The cost of spin 23/2 in Zr¹⁷⁺

In atomic units and in the continuum, 23 electrons around a fixed charge 40 have H = Σ (pᵢ²/2 − 40/rᵢ) + Σ 1/rᵢⱼ, with 253 pairs. E is the lowest energy, and E′ the lowest with 23 spins up and 0 down (total spin 23/2). Bound Δ = E′ − E.

Final and intermediate bounds are rounded outwards (lower ones down, upper ones up), with their coefficients rounded in the safe direction. Percentages come from the printed numbers.

1. Bare shells. Each spin has n² places at −800/n². Freely filled, the shells hold 2, 8, 13. At spin 23/2 they hold 1, 4, 9, 9 up. Without repulsion,
E ≥ −800·(2 + 8/4 + 13/9) = −39200/9 ≥ −4356,
E′ ≥ −800·(1 + 4/4 + 9/9 + 9/16) = −2850.

2. Screened shells. Let v = δ/(e^(δr) − 1). Lowering the centrifugal 1/r² to v² + δv makes −40v solvable (Eckart), with levels −(40/n − nδ/2)²/2 for all ℓ < n. Once n²δ ≥ 80 a level counts as 0, which is higher. The two fillings give at least
S = −(40 − δ/2)² − 4(20 − δ)² − (13/2)(40/3 − 3δ/2)² = −39200/9 + 460δ − 151δ²/8;
S′ = −(1/2)(40 − δ/2)² − 2(20 − δ)² − (9/2)(40/3 − 3δ/2)² − (9/2)(10 − 2δ)² = −2850 + 460δ − 121δ²/4.
A cloud with potential Q(1/r − v) turns p²/2 − 40/r into Q/40 of the screened operator plus 1 − Q/40 of the bare one, and each is filled separately.

3. Onsager's inequality. The kernel (1 − e^(−μr))/r < 1/r is positive definite, and completing its square about a potential u(r)/r with u(0) = 0 gives Σ 1/rᵢⱼ ≥ Σ u(rᵢ)/rᵢ − ½∫(u′² + u″²/μ²)dr − 23μ/2. For u = Q(1 − rv) the integral term is Q²(δ + δ³/(5μ²))(15 − π²)/36, and (15 − π²)/36 < 1/7. Here and below, the rows show each energy's best Q from a scan of integers, and one other.
Q = 23, μ = 1.4δ: E ≥ (23/40)S − (17/40)·4356 − (529/7 + 529/(35·1.4²) + 23·1.4/2)δ ≥ −4356 + 165.1δ − 10.86δ², at least −3729 for δ = 7.6.
Q = 26, μ = 1.5δ: E ≥ (13/20)S − (7/20)·4356 − (676/7 + 676/(35·1.5²) + 23·1.5/2)δ ≥ −4356 + 176.5δ − 12.27δ², at least −3722 for δ = 7.2.
Q = 23, μ = 1.4δ: E′ ≥ (23/40)S′ − (17/40)·2850 − (529/7 + 529/(35·1.4²) + 23·1.4/2)δ ≥ −2850 + 165.1δ − 17.40δ², at least −2459 for δ = 4.7.
Q = 26, μ = 1.5δ: E′ ≥ (13/20)S′ − (7/20)·2850 − (676/7 + 676/(35·1.5²) + 23·1.5/2)δ ≥ −2850 + 176.5δ − 19.67δ², at least −2455 for δ = 4.5.

4. Trial states. For this bound, take the fillings 1s² 2p⁶ 2s² 3d¹⁰ 3s² 3p¹ and 1s¹ 2p³ 2s¹ 3d⁵ 3s¹ 3p³ 4f⁷ 4s¹ 4p¹, which needn't be the atom's own. Average over determinants and drop exchange. By Newton's theorem each pair repels by at most ⟨1/r⟩ of its later member, so each subshell sees a point charge Z* and can be hydrogenic. Within a nodeless one there is a further factor 1 − C(4n, 2n)/16ⁿ, at most 5/8 for 1s, 0.73 for 2p, 0.78 for 3d and 0.81 for 4f. Some combination of hydrogenic 2p, 3p and 4p is orthogonal to the 2p and 3p already chosen, and serves as 4p with energy at most −Z*²/32; likewise for 2s, 3s, 3p and 4s.
1s²: Z* = 40 − 5/16 = 39.6875, energy −2·39.6875²/2 ≤ −1575
2p⁶: Z* = 40 − 2 − 2.5·0.73 = 36.175, energy −6·36.175²/8 ≤ −981
2s²: Z* = 40 − 8 − 0.5 = 31.5, energy −2·31.5²/8 ≤ −248
3d¹⁰: Z* = 40 − 10 − 4.5·0.78 = 26.49, energy −10·26.49²/18 ≤ −389
3s²: Z* = 40 − 20 − 0.5 = 19.5, energy −2·19.5²/18 ≤ −42
3p¹: Z* = 40 − 22 = 18, energy −18²/18 = −18
The sum gives E ≤ −3253.
1s¹ (1↑, 0↓): Z* = 40, energy −40²/2 = −800
2p³ (3↑, 0↓): Z* = 40 − 1 − 0.73 = 38.27, energy −3·38.27²/8 ≤ −549
2s¹ (1↑, 0↓): Z* = 40 − 4 = 36, energy −36²/8 = −162
3d⁵ (5↑, 0↓): Z* = 40 − 5 − 2·0.78 = 33.44, energy −5·33.44²/18 ≤ −310
3s¹ (1↑, 0↓): Z* = 40 − 10 = 30, energy −30²/18 = −50
3p³ (3↑, 0↓): Z* = 40 − 11 − 1 = 28, energy −3·28²/18 ≤ −130
4f⁷ (7↑, 0↓): Z* = 40 − 14 − 3·0.81 = 23.57, energy −7·23.57²/32 ≤ −121
4s¹ (1↑, 0↓): Z* = 40 − 21 = 19, energy −19²/32 ≤ −11
4p¹ (1↑, 0↓): Z* = 40 − 22 = 18, energy −18²/32 ≤ −10
The sum gives E′ ≤ −2143.

Result: Δ ≥ 3253 − 2455 = 798 and Δ ≤ 3722 − 2143 = 1579. So the ground state of Zr¹⁷⁺ has spin at most 21/2. The bare shells already prove this, with Δ ≥ 403. The interval from 798 to 1579 is 51.9% as wide as the bare value of Δ, which step 1 puts at 4356 − 2850 = 1506. A numerical mean field gives −3396 and −2261, so Δ ≈ 1135 (uncertified).

Second case. The cost of spin 21/2 in Cs³²⁺. 23 electrons around a fixed charge 55 have H = Σ (pᵢ²/2 − 55/rᵢ) + Σ 1/rᵢⱼ, with 253 pairs. E is the lowest energy, and E′ the lowest with 22 spins up and 1 down (total spin at least 21/2).

1. Bare shells. Each spin has n² places at −3025/(2n²). Freely filled, the shells hold 2, 8, 13. At spin 21/2 they hold 1, 4, 9, 8 up and 1 down. Without repulsion,
E ≥ −(3025/2)·(2 + 8/4 + 13/9) = −148225/18 ≥ −8235,
E′ ≥ −(3025/2)·(2 + 4/4 + 9/9 + 8/16) = −27225/4 ≥ −6807.

2. Screened shells. The two fillings give at least
S = −(55 − δ/2)² − 4(55/2 − δ)² − (13/2)(55/3 − 3δ/2)² = −148225/18 + 1265δ/2 − 151δ²/8;
S′ = −(55 − δ/2)² − 2(55/2 − δ)² − (9/2)(55/3 − 3δ/2)² − 4(55/4 − 2δ)² = −27225/4 + 1265δ/2 − 227δ²/8.

3. Onsager's inequality. The kernel (1 − e^(−μr))/r < 1/r is positive definite, and completing its square about a potential u(r)/r with u(0) = 0 gives Σ 1/rᵢⱼ ≥ Σ u(rᵢ)/rᵢ − ½∫(u′² + u″²/μ²)dr − 23μ/2.
Q = 23, μ = 1.4δ: E ≥ (23/55)S − (32/55)·8235 − (529/7 + 529/(35·1.4²) + 23·1.4/2)δ ≥ −8235 + 165.1δ − 7.894δ², at least −7374 for δ = 10.
Q = 26, μ = 1.5δ: E ≥ (26/55)S − (29/55)·8235 − (676/7 + 676/(35·1.5²) + 23·1.5/2)δ ≥ −8235 + 176.5δ − 8.923δ², at least −7363 for δ = 9.9.
Q = 23, μ = 1.4δ: E′ ≥ (23/55)S′ − (32/55)·6807 − (529/7 + 529/(35·1.4²) + 23·1.4/2)δ ≥ −6807 + 165.1δ − 11.87δ², at least −6233 for δ = 7.
Q = 26, μ = 1.5δ: E′ ≥ (26/55)S′ − (29/55)·6807 − (676/7 + 676/(35·1.5²) + 23·1.5/2)δ ≥ −6807 + 176.5δ − 13.42δ², at least −6227 for δ = 6.6.

4. Trial states.
1s²: Z* = 55 − 5/16 = 54.6875, energy −2·54.6875²/2 ≤ −2990
2p⁶: Z* = 55 − 2 − 2.5·0.73 = 51.175, energy −6·51.175²/8 ≤ −1964
2s²: Z* = 55 − 8 − 0.5 = 46.5, energy −2·46.5²/8 ≤ −540
3d¹⁰: Z* = 55 − 10 − 4.5·0.78 = 41.49, energy −10·41.49²/18 ≤ −956
3s²: Z* = 55 − 20 − 0.5 = 34.5, energy −2·34.5²/18 ≤ −132
3p¹: Z* = 55 − 22 = 33, energy −33²/18 ≤ −60
The sum gives E ≤ −6642.
1s²: Z* = 55 − 5/16 = 54.6875, energy −2·54.6875²/2 ≤ −2990
2p³ (3↑, 0↓): Z* = 55 − 2 − 0.73 = 52.27, energy −3·52.27²/8 ≤ −1024
2s¹ (1↑, 0↓): Z* = 55 − 5 = 50, energy −50²/8 ≤ −312
3d⁵ (5↑, 0↓): Z* = 55 − 6 − 2·0.78 = 47.44, energy −5·47.44²/18 ≤ −625
3s¹ (1↑, 0↓): Z* = 55 − 11 = 44, energy −44²/18 ≤ −107
3p³ (3↑, 0↓): Z* = 55 − 12 − 1 = 42, energy −3·42²/18 = −294
4f⁷ (7↑, 0↓): Z* = 55 − 15 − 3·0.81 = 37.57, energy −7·37.57²/32 ≤ −308
4s¹ (1↑, 0↓): Z* = 55 − 22 = 33, energy −33²/32 ≤ −34
The sum gives E′ ≤ −5694.

Result: Δ ≥ 6642 − 6227 = 415 and Δ ≤ 7363 − 5694 = 1669. So the ground state of Cs³²⁺ has spin at most 19/2. The bare shells alone give Δ ≥ −165, so the proof needs the screening. The interval from 415 to 1669 is 87.8% as wide as the bare value of Δ, which step 1 puts at 8235 − 6807 = 1428. A numerical mean field gives −6870 and −5869, so Δ ≈ 1001 (uncertified).